31 particles with the logarithmic repulsion −ln r in a periodic 2D cell

31 identical classical particles lie in a periodic cell of area 31, which is a rhombus with cos γ = 1/4. They and their images interact by v(r) = −ln r, in a uniform neutralizing background. Enclose e₀, the least value of the energy per particle e.

Bounds, including those on the frustration, are rounded outwards (lower ones down, upper ones up). Gaps come from the printed bounds.

The edges are 5.658, 5.658, and the wave exp(2πik·x) with indices (n₁ n₂) has k² = q/60.031, where q = 2n₁² + 2n₂² − n₁n₂. Take Ewald's split v = s + w with s = ½E₁(πr²), and let a hat denote the Fourier transform. Then e = b + ½ Σ s(r) + ½ Σ m ŵ(k). The first sum is over a particle's partners and images, averaged over particles, and the second over k ≠ 0, with m = |Σ exp(2πik·x)|²/961. The constant is b = [−ŝ(0) − w(0)]/2 = −0.680486. Both sums are nonnegative, so e₀ ≥ −0.6805.

A Bravais lattice fits if its reciprocal basis has integer indices with determinant ±31. The best found are:
basis | q | first three r (partners) | ½ Σ s | ½ Σ m ŵ | e, at most
(5 4) (4 −3) | 62, 62 | 1.016 (4), 1.245 (2), 1.607 (2) | 0.01027 | 0.01282 | −0.65739
(5 −1) (1 6) | 57, 68 | 0.974 (2), 1.064 (2), 1.238 (2) | 0.010637 | 0.013348 | −0.65650
(3 5) (5 −2) | 53, 68 | 0.94 (2), 1.064 (2), 1.414 (2) | 0.01221 | 0.01554 | −0.65273
(2 5) (5 −3) | 48, 83 | 0.894 (2), 1.176 (2), 1.238 (2) | 0.0142 | 0.0185 | −0.6477
The best of 304 numerical descents is lower by 0.00073. A particle's nearest partners average 0.13 at 0.94, 0.13 at 0.96, 0.65 at 0.98–1.00, 4.45 at 1.02–1.15, 0.13 at 1.17 and 0.26 at 1.22–1.23, and its verified energy gives e₀ ≤ −0.65812.

Following Delsarte and Yudin, move a function g(x) = Σ g_k cos(2πk·x)/31 from the first sum to the second. Both stay nonnegative if g lies below s summed over images and g_k ≥ −ŵ(k), and the bound rises by [g₀ − g(0)]/2. Linear programs find g, and Taylor bounds on boxes prove the inequality. Gaps are relative to the 0.0224 between b and the upper bound. Unused waves have g_k = 0, so their ½ Σ m ŵ is dropped, which is listed for the best trial on the same scale. The relaxed (dual) optimum can give an unused wave an impossible m ≤ −0.002, and the first with k² < 5.5 is named.
q up to | waves | lower bound | gap | dropped | violated | seconds
20 | 36 | −0.6783 | 90% | 55% | m(3 −1) = −0.56 | 0.2
38 | 66 | −0.6726 | 65% | 53% | m(3 −3) = −0.14 | 0.2
62 | 102 | −0.6718 | 61% | 33% | m(6 −2) = −0.11 | 0.3
128 | 218 | −0.66058 | 11% | under 0.1% | m(7 −3) = −0.10 | 0.7
200 | 332 | −0.66028 | 9.6% | under 0.1% | m(9 −3) = −0.059 | 0.9
302 | 494 | −0.66027 | 9.6% | under 0.1% | m(13 3) = −0.11 | 1.1
So −0.66027 ≤ e₀ ≤ −0.65812.

Some waves of the best certificate, with m averaged over those related by symmetry (uncertified; 0 means zero within the solvers' tolerance):
indices | number | q | k | ŵ | ŵ + g_k | m, relaxed | m, trial
(1 0) | 4 | 2 | 0.183 | 4.30 | 4.30 | 0 | 4×10⁻⁷
(1 1) | 2 | 3 | 0.224 | 2.72 | 2.72 | 0 | 8×10⁻⁸
(1 −1) | 2 | 5 | 0.289 | 1.47 | 1.47 | 0 | 2×10⁻⁵
(3 −1) | 4 | 23 | 0.619 | 0.125 | 0.109 | 0 | 0.0011
(4 −2) | 4 | 48 | 0.894 | 0.0161 | 0.00572 | 0 | 0.0024
(4 4) | 2 | 48 | 0.894 | 0.0161 | 0.00561 | 0 | 0.0038
(5 0) | 4 | 50 | 0.913 | 0.0140 | 0.00429 | 0 | 0.00080
(5 3) | 4 | 53 | 0.940 | 0.0113 | 0.00236 | 0 | 0.026
(5 −1) | 4 | 57 | 0.974 | 0.00849 | 0.00098 | 0 | 0.0048
(4 −3) | 4 | 62 | 1.016 | 0.00601 | 0 | 0.094 | 0.0036
(5 4) | 4 | 62 | 1.016 | 0.00601 | 0 | 0.11 | 0.26
(5 −2) | 4 | 68 | 1.064 | 0.00400 | 0 | 0.31 | 0.48
(6 1) | 4 | 68 | 1.064 | 0.00400 | 0 | 0.12 | 0.090
(6 2) | 4 | 68 | 1.064 | 0.00400 | 0 | 0.17 | 0.028
(6 0) | 4 | 72 | 1.095 | 0.00307 | 0 | 0.25 | 0.28
(6 3) | 4 | 72 | 1.095 | 0.00307 | 0 | 0.25 | 0.025
(5 5) | 2 | 75 | 1.118 | 0.00252 | 0 | 0.23 | 0.075
(4 −4) | 2 | 80 | 1.154 | 0.00182 | 0 | 0.14 | 0.0002
(6 −1) | 4 | 80 | 1.154 | 0.00182 | 0 | 0.014 | 0.0035
(6 4) | 4 | 80 | 1.154 | 0.00182 | 0 | 0.019 | 0.12
(5 −3) | 4 | 83 | 1.176 | 0.00150 | 0.00013 | 0 | 0.0020
Over all waves, and from unrounded values, the trial's ½ Σ (ŵ + g_k) m is 58% of the gap, with 12% from (3 −1), and its pairs' s − g is the rest.

The infinite triangular crystal has e = −0.660559. This cell provably frustrates it, by between 0.00028 and 0.0025 per particle.